Bounds on the pair-binding energy of a square antiprism in the attractive Hubbard model

The eight sites have one orbital each, and the 16 bonds are 1–2–…–8, 1–3, 1–7, 1–8, 2–4, 2–8, 3–5, 4–6, 5–7 and 6–8. The Hamiltonian is H = −t Σ hᵢⱼ + U Σ nᵢ↑nᵢ↓, where hᵢⱼ = Σσ (c†ᵢσ cⱼσ + h.c.) hops along a bond. Here t = 1 and U = −1, so energies are in units of t.

E(N) is the lowest energy of this finite lattice model with N electrons and any spin. We bound Δ = E(8) + E(6) − 2E(7).

Bounds are rounded outwards (lower ones down, upper ones up). Differences and percentages come from the printed numbers.

The one-electron levels are −4, −1.4142 (twice), 0, 1.4142 (twice) and 2 (twice), so seven free electrons leave an open shell, with one in the orbital at 0. Site by site, the frontier orbital is (0.35, −0.35, 0.35, −0.35, 0.35, −0.35, 0.35, −0.35) at 0.

energy | N = 6 | N = 7 | N = 8 | second difference
free electrons | −13.6568 | −13.6568 | −13.6568 | 0.0000
least interaction energy | −3 | −3 | −4 | −1
best determinant found (upper bounds) | −14.781 | −15.156 | −15.656 | −0.125
Lanczos vector (upper bounds) | −14.872 | −15.234 | −15.757 | −0.161

The Lanczos vectors have spins 0, 1/2 and 0. To prove Δ < 0, a lower bound on E(7) must exceed the mean of its neighbours' upper bounds, −15.3145. For each N we minimize ⟨H⟩ over moments for which ⟨A†B⟩ is a positive semidefinite matrix and ⟨A†(Σnᵢ − N)⟩ = 0, averaging over the 16 permutations of the sites that preserve H, and verify the dual solution in interval arithmetic. For N = 7 every multiplet has a member with total Sᶻ = ½, so that is fixed too. Rung 0 draws A and B from 1, cᵢσ, nᵢ, nᵢ↑nᵢ↓, cᵢ↑cᵢ↓ and the spins Sᵢ, and each later rung adds a family, all together with adjoints, spin-rotated images and i ↔ j.

rung | added | most moments | seconds | E(6) ≥ | E(7) ≥ | E(8) ≥ | Δ ≥ | Δ ≤
0 | – | 43 | 0.1 | −16.657 | −16.657 | −17.657 | −3.846 | 2.685
1 | nᵢ↓cᵢ↑ on the 8 sites | 59 | 0.2 | −14.941 | −15.335 | −15.864 | −0.337 | 0.041
2 | c†ⱼ↓cᵢ↑cᵢ↓ on the 16 bonds | 173 | 0.5 | −14.925 | −15.309 | −15.839 | −0.296 | −0.011
3 | nᵢcⱼ↑ on the 16 bonds | 342 | 1.1 | −14.896 | −15.265 | −15.794 | −0.222 | −0.099
4 | c†c and cc on all 28 pairs (the D, Q and G conditions) | 513 | 3.0 | −14.880 | −15.249 | −15.777 | −0.189 | −0.131
5 | c†ₖ↓cᵢ↑cᵢ↓ on the 12 pairs i, k two bonds apart | 645 | 4.7 | −14.878 | −15.240 | −15.764 | −0.174 | −0.149
6 | nᵢcₖ↑ on the 12 pairs i, k two bonds apart | 698 | 6.4 | −14.878 | −15.239 | −15.762 | −0.172 | −0.151
7 | Sᶻᵢcⱼ↑ + S⁻ᵢcⱼ↓ on the 16 bonds | 1014 | 12 | −14.875 | −15.237 | −15.759 | −0.166 | −0.155

Rung 2 is the first to prove Δ < 0, so no chemical potential makes N = 7 the ground state. Moving one electron between two separate copies that hold 7 each lowers their total energy by 0.155 to 0.166. Rung 4 shows that the determinants' −0.125 is too high. The last brackets on the three energies are 0.003, 0.003 and 0.002 wide, which makes that on Δ 0.011 wide, or 6.8% of the trial states' |Δ|.

Rung 7 gives these bounds when it is told less about the sector. With only the mean number fixed, it admits an equal mixture of 6 and 8 electrons, so no list of operators could prove Δ < 0.

rung 7 with | E(6) ≥ | E(7) ≥ | E(8) ≥ | Δ ≥ | Δ ≤
no condition on Sᶻ | −14.875 | −15.246 | −15.759 | −0.166 | −0.137
only ⟨Σnᵢ⟩ = N | −14.875 | −15.322 | −15.759 | −0.166 | 0.015

These are some of the last rung's uncertified moments, with the symmetry-averaged trial states' in brackets.

moment | N = 6 | N = 7 | N = 8
⟨n₁⟩ | 0.750 (0.750) | 0.875 (0.875) | 1.000 (1.000)
Σ⟨nᵢ↑nᵢ↓⟩ | 1.312 (1.309) | 1.661 (1.657) | 2.208 (2.203)

Around other electron numbers, rung 7 gives:

N | E(N) ≥ | E(N) ≤ | Δ ≥ | trial Δ | Δ ≤
3 | −9.690 | −9.689 | – | – | –
4 | −11.523 | −11.521 | 0.287 | 0.292 | 0.296
5 | −13.065 | −13.061 | −0.276 | −0.271 | −0.263
6 | −14.875 | −14.872 | 1.442 | 1.449 | 1.455
7 | −15.237 | −15.234 | −0.166 | −0.161 | −0.155
8 | −15.759 | −15.757 | 1.421 | 1.433 | 1.437
9 | −14.856 | −14.847 | −0.307 | −0.294 | −0.276
10 | −14.242 | −14.231 | 0.324 | 0.340 | 0.362
11 | −13.282 | −13.275 | – | – | –